Band bottom of a tetragonal array of antidots with space group P4/mmm

A particle in the infinite continuum has H = −∇²/(4π²) + V. The cell is spanned by perpendicular vectors of lengths 1, 1 and 1.25. With centres in fractional coordinates, V = 2.5 in a ball of radius 0.36 centred at (0, 0, 1/2); and V = 0 elsewhere. Bound its least energy E₀.

Bounds are rounded outwards (lower ones down, upper ones up), and each term in a sum's upper bound is rounded up. Percentage widths come from the printed numbers.

The balls fill f = (4π/3)×0.36³/1.25 ≈ 0.1563458 of the cell. So ⟨V⟩ ≈ 0.39086, its variance is σ² ≈ 0.8244, and 0 ≤ E₀ ≤ 0.391. Wave vectors are listed in the reciprocal basis, so exp(2πi G·r) is periodic for integers G = (h, j, l), and |G|² = h² + j² + 0.64l². The ground state is periodic, and every wave but the constant has kinetic energy t = |G|² ≥ 0.64. Temple's bound is ⟨V⟩ − σ²/(0.64 − ⟨V⟩) ≥ −2.92, no better than min V. Capping all those t at 0.64 lowers H to 0.64 + V minus 0.64 times the projector on the constant. So E is a lower bound if 0.64 + V − E is positive, with harmonic mean at least 0.64. At E = 0.081 that mean is 1/(0.1563458/3.059 + 0.8436542/0.559) ≈ 0.6409.

The Fourier coefficients are V(G) = V f F S, where F = 3(sin x − x cos x)/x³ at x = 2π|G| × radius, and S is the mean of exp(−2πi G·r) over the centres. Let w sum |V(G)|² over a set of equivalent G, so that by Parseval the w total σ². Off the constant, H ≥ t, so by the Schur complement any E below 0.64 with Σ w/(t − E) ≤ ⟨V⟩ − E is a lower bound. Try E = −0.156, with F and w calculated from unrounded values:

G | count | t | x | F | S | w | w/(t + 0.156) ≤
(0, 0, 1) | 2 | 0.64 | 1.81 | 0.709 | −1 | 0.1534 | 0.1928
(1, 0, 0) | 4 | 1 | 2.26 | 0.573 | 1 | 0.2010 | 0.1739
(1, 0, 1) | 8 | 1.64 | 2.90 | 0.377 | −1 | 0.1735 | 0.0967
(1, 1, 0) | 4 | 2 | 3.20 | 0.287 | 1 | 0.05049 | 0.0235
(0, 0, 2) | 2 | 2.56 | 3.62 | 0.174 | 1 | 0.00929 | 0.0035
(1, 1, 1) | 8 | 2.64 | 3.68 | 0.160 | −1 | 0.0315 | 0.0113
(1, 0, 2) | 8 | 3.56 | 4.27 | 0.036 | 1 | 0.00158 | 0.0005
(2, 0, 0) | 4 | 4 | 4.52 | −0.004 | 1 | 1.16×10⁻⁵ | 0.0001

The remaining 0.2036, or 25% of σ², has t ≥ 4.56 and adds at most 0.0432. The total, 0.5455, is under ⟨V⟩ − E ≥ 0.5468, so E₀ ≥ −0.156, which is worse than 0.081, and even than min V.

Now keep all waves below t = Λ, and write [g] for a function's matrix in them. Schur's bound subtracts ([V²] − [V]²)/(Λ − E) from [V]. Capping the kinetic energy at Λ replaces [V] by [1/(Λ + V − E)]⁻¹ − Λ + E, since a positive g is at least [1/g]⁻¹. Either way, E is a lower bound if t plus that matrix has no eigenvalue below E.

waves | Λ | Ritz (upper) | Schur | capped | width/(⟨V⟩ − E₀) | time
1 | 0.640 | 0.40 | −0.41 | 0.08 | 131% | 3 ms
19 | 2.56 | 0.155 | 0.115 | 0.132 | 9.5% | 3 ms
41 | 4.56 | 0.154 | 0.133 | 0.139 | 6.2% | 5 ms
139 | 9.64 | 0.1486 | 0.1438 | 0.1445 | 1.7% | 21 ms
399 | 18.2 | 0.1479 | 0.1460 | 0.1461 | 0.74% | 0.2 s
1011 | 33.4 | 0.14750 | 0.14680 | 0.14682 | 0.28% | 2.2 s

So 0.14682 ≤ E₀ ≤ 0.14750. The table's percentages take ⟨V⟩ − E₀ as 0.24336. From 139 waves on, the width falls about as Λ^−1.4. The Ritz state has kinetic energy 0.091, and 2.2% of its weight in the balls, which fill 16%.

Second-order perturbation theory has Σw/t ≈ 0.2397 + 0.2010 + 0.1058 + 0.0252 + 0.0036 + 0.0119 + 0.0004 + 3×10⁻⁶, plus at most 0.0447. Its energy, in [−0.242, −0.196], is provably too low.

At other strengths:

V scaled by | ⟨V⟩ | capped, one wave | E₀ from 399 waves
−1 | −0.391 | −1.986 | [−1.4007, −1.3926]
0.25 | 0.098 | 0.051 | [0.0694, 0.0697]
1 | 0.391 | 0.081 | [0.1461, 0.1479]
4 | 1.563 | 0.094 | [0.2077, 0.2152]